The best order of 8 unequal inverse-square repellers in a linear harmonic trap

8 classical particles move on the x axis: 2 of kind A (charge q = 1, trap energy x²), 5 of kind B (charge q = 1, trap energy 2x²) and 1 of kind C (charge q = 2, trap energy 0.5x²). A pair at distance r adds qq′/r². Find the order in the ground state, and enclose its energy E₀.

Bounds, including the cost of other orders, are rounded outwards (lower ones down, upper ones up), and the closest rival's energy down and its slack up. Percentages come from the printed bounds.

Clusters first. Write each trap energy as kx²/2. The k total 25, so Lagrange's identity bounds the trap energy below by Σ_pairs kk′r²/50, and each pair can be minimized alone.
pair | number | energy | best r | minimum
AA | 1 | (2/25)r² + 1/r² | 1.88 | 0.5657
AB | 10 | (4/25)r² + 1/r² | 1.581 | 0.8000
AC | 2 | (1/25)r² + 2/r² | 2.659 | 0.5657
BB | 10 | (8/25)r² + 1/r² | 1.33 | 1.1314
BC | 5 | (2/25)r² + 2/r² | 2.236 | 0.8000
So E₀ ≥ 25.01. The sum of a triple's three such pair energies has the minimum (certified as below) ABA 2.400 (×5), AAC 1.918 (×1), ABB 3.164 (×20), ABC 2.276 (×10), BBB 4.157 (×10), BBC 2.972 (×10). Each pair lies in 6 triples, and dividing the total by 6 gives E₀ ≥ 28.54. The 70 clusters of 4, divided by 15, give 31.63. The 56 clusters of 5, divided by 20, give 34.44.

In a fixed order each pair energy is convex in x′ − x, so it lies above its tangent at trial positions, a constant force 2qq′/r³. The particles then decouple. With G the net force on one from the others, minimizing kx²/2 − Gx gives E ≥ E_trial − Σ (kx − G)²/(2k) for that whole order. Take ABBBBBAC at −2.21, −1.37, −0.72, −0.12, 0.48, 1.11, 1.87, 3.11. For each later particle, a row gives the distance, the pair energy and the force on that particle.
A₁ | 0.84, 1.4172, 3.374 | 1.49, 0.4504, 0.605 | 2.09, 0.2289, 0.219 | 2.69, 0.1382, 0.103 | 3.32, 0.0907, 0.055 | 4.08, 0.0601, 0.029 | 5.32, 0.0707, 0.027
B₂ | 0.65, 2.3669, 7.283 | 1.25, 0.64, 1.024 | 1.85, 0.2922, 0.316 | 2.48, 0.1626, 0.131 | 3.24, 0.0953, 0.059 | 4.48, 0.0996, 0.044
B₃ | 0.6, 2.7778, 9.259 | 1.2, 0.6944, 1.157 | 1.83, 0.2986, 0.326 | 2.59, 0.1491, 0.115 | 3.83, 0.1363, 0.071
B₄ | 0.6, 2.7778, 9.259 | 1.23, 0.661, 1.075 | 1.99, 0.2525, 0.254 | 3.23, 0.1917, 0.119
B₅ | 0.63, 2.5195, 7.998 | 1.39, 0.5176, 0.745 | 2.63, 0.2891, 0.22
B₆ | 0.76, 1.7313, 4.556 | 2, 0.5, 0.5
A₇ | 1.24, 1.3007, 2.098
particle | G | kx | slack
A₁ | −4.412 | −4.42 | 1.6×10⁻⁵
B₂ | −5.483 | −5.48 | 1.1×10⁻⁶
B₃ | −3.04 | −2.88 | 0.0032
B₄ | −0.205 | −0.48 | 0.0095
B₅ | 1.872 | 1.92 | 0.00029
B₆ | 4.529 | 4.44 | 0.00099
A₇ | 3.66 | 3.74 | 0.0016
C₈ | 3.079 | 3.11 | 0.00048
The rows' pair energies sum to 2.4562 + 3.6566 + 4.0562 + 3.883 + 3.3262 + 2.2313 + 1.3007, and the trap adds 20.9615. The minimum for ABBBBBAC is therefore in [41.855, 41.872].

trial for ABBBBBAC | lower | upper | gap/E₀
equal spacing 0.8 from −2.5, matched to the equilibrium | 0.1 | 47 | 112%
equilibrium rounded to 0.1 | 39.7 | 42.0 | 5.5%
equilibrium rounded to 0.01 | 41.855 | 41.872 | 0.041%
equilibrium rounded to 0.001 | 41.87015 | 41.87103 | 0.0021%
Measured from the final upper bound, the cluster bounds leave 40%, 32%, 24% and 18%.

The closest rival, AABBBBBC, taken at −2.46, −1.66, −0.96, −0.34, 0.25, 0.86, 1.54, 2.84, has the unbalanced forces −0.002, 0.009, 0.21, −0.49, 0.281, 0.164, −0.167, −0.006, so it can't go below its energy less its slack, 42.470 − 0.053 = 42.417. Certifying all 84 orders (up to reflection) at their equilibria, in interval arithmetic, took 0.09 s. The table has the lowest 14 and the highest two.
rank | order | spacings | E, at least
1 | ABBBBBAC | 0.84, 0.65, 0.60, 0.60, 0.63, 0.76, 1.24 | 41.87099
2 | AABBBBBC | 0.80, 0.70, 0.62, 0.60, 0.61, 0.68, 1.30 | 42.468
3 | ABBBBABC | 0.84, 0.65, 0.60, 0.59, 0.62, 0.65, 1.28 | 43.87
4 | ABABBBBC | 0.82, 0.63, 0.61, 0.59, 0.61, 0.67, 1.30 | 44.13
5 | BBBBBAAC | 0.70, 0.62, 0.59, 0.60, 0.66, 0.73, 1.21 | 44.30
6 | BABBBBAC | 0.67, 0.64, 0.60, 0.59, 0.63, 0.75, 1.23 | 44.42
7 | ABBBABBC | 0.83, 0.64, 0.59, 0.59, 0.59, 0.66, 1.29 | 44.74
8 | ABBABBBC | 0.83, 0.64, 0.59, 0.58, 0.60, 0.67, 1.29 | 44.82
9 | BBBBABAC | 0.70, 0.61, 0.59, 0.59, 0.61, 0.74, 1.22 | 45.56
10 | BBABBBAC | 0.69, 0.60, 0.59, 0.59, 0.62, 0.75, 1.23 | 45.61
11 | BBBABBAC | 0.69, 0.61, 0.58, 0.58, 0.62, 0.75, 1.23 | 45.96
12 | ABBBBBCA | 0.84, 0.65, 0.60, 0.59, 0.62, 0.91, 0.92 | 46.15
13 | BABBBABC | 0.67, 0.64, 0.59, 0.59, 0.62, 0.65, 1.28 | 46.45
14 | BAABBBBC | 0.66, 0.62, 0.60, 0.58, 0.60, 0.67, 1.29 | 46.86
83 | BBACABBB | 0.65, 0.57, 0.68, 0.68, 0.55, 0.58, 0.67 | 62.50
84 | BBAACBBB | 0.66, 0.57, 0.56, 0.67, 0.67, 0.58, 0.67 | 62.58
The first equilibrium's energy is at most 41.87100. So 41.87099 ≤ E₀ ≤ 41.87100, and the ground state is ABBBBBAC. Any inequivalent order costs at least 0.59 more, about 1.4% of E₀.